Casimir inequalities for the spin-(2, ½) Heisenberg bond-alternating chain

Each cell n ∈ ℤ has spins aₙ and bₙ of lengths 2 and ½ (ħ = 1), and

H = Σₙ [4 aₙ·bₙ + 3 bₙ·aₙ₊₁].

Bound the ground-state energy per cell, e, in exact rationals by adding angular momenta.

Bounds and percentage ranges are rounded outwards (lower ends down, upper ends up), but a fraction's decimal after ≈ is rounded to the nearest. The gap and percentages come from the printed bounds.

Averaged over n, let x = ⟨aₙ·bₙ⟩ and y = ⟨bₙ·aₙ₊₁⟩, so that e = 4x + 3y. A block here is two groups of spins, with one coupling inside each and one between them. The pairs in a group of total length A add up to [A(A + 1) − Σs(s + 1)]/2, and groups of lengths A ≥ B have a scalar product in [−B(A + 1), AB]. A block's lowest level is a linear inequality on the means, and a linear program combines these.

Single bonds give x ≥ −3/2 and y ≥ −3/2, so e ≥ −6 − 9/2 = −21/2 = −10.5.

Blocks of three spins:
- b₁·(a₁ + a₂) ≥ −½×(4 + 1), so x + y ≥ −5/2 (the last optimum had −3).
Then e = x + 3(x + y) ≥ −3/2 − 15/2 = −9. An optimal point is x = −3/2, y = −1. Such blocks of four, five or six gain nothing in x and y alone.

All two-group blocks of up to six among seven consecutive spins (ordered a₁, b₁, a₂, …), with 12 unknowns, stay at −9.

From above, take products of blocks in which two groups at full length are coupled to their least total spin. The projection theorem gives the moments, and a bond between blocks has their product. Periods of 1, 2, 3 and 4 cells were searched.
- Single spins, repeated every cell: point a₁ up and b₁ down. Then x = −1 and y = −1, so e ≤ −7.
- Pairs, repeated every cell: couple a₁ with b₁ to total spin 3/2, pointing up, so that ⟨a₁·b₁⟩ = −3/2, ⟨aᶻ₁⟩ = 9/5 and ⟨bᶻ₁⟩ = −3/10. Then x = −3/2 and y = −27/50, so e ≤ −381/50 = −7.62.
- Up to five spins, repeated every two cells: couple a₁ + a₂ (spin 4) with b₁ + b₂ (spin 1) to total spin 3, pointing up, so that, for example, ⟨a₁·b₁⟩ = −5/4, ⟨aᶻ₁⟩ = 15/8 and ⟨bᶻ₁⟩ = −3/8. Then x = −5/4 and y = (−5/4 − 45/64)/2 = −125/128, so e ≤ −1015/128 ≈ −7.9297.

Numerically, locally translation-invariant density matrices on 7 spins certify e ≥ −8.7024 (2 s for the best cluster tried), and a matrix-product state of bond dimension 16 certifies e ≤ −8.7012 (0.7 s). The gap between the rational bounds −9 and −1015/128 is 1.07, about 12% of |e| ≈ 8.7012. By the numerical bounds, the rational lower bound's own error is 27 to 28% of that gap.

The matrix-product state has x = −1.3137 and y = −1.1489 (uncertified). Its excess over −9 is the sum of each inequality's slack times its multiplier:

inequality | slack | multiplier | product
x ≥ −3/2 | 0.1863 | 1 | 0.1863
x + y ≥ −5/2 | 0.0374 | 3 | 0.1122

These products, from the rounded means, add up to 0.2985.

With coupling J on the y bonds, e = 4x + Jy. The inequalities above give:

J | optimal x, y | e ≥
0 to 4 | −3/2, −1 | −6 − J
4 to 16 | −1, −3/2 | −4 − (3/2)J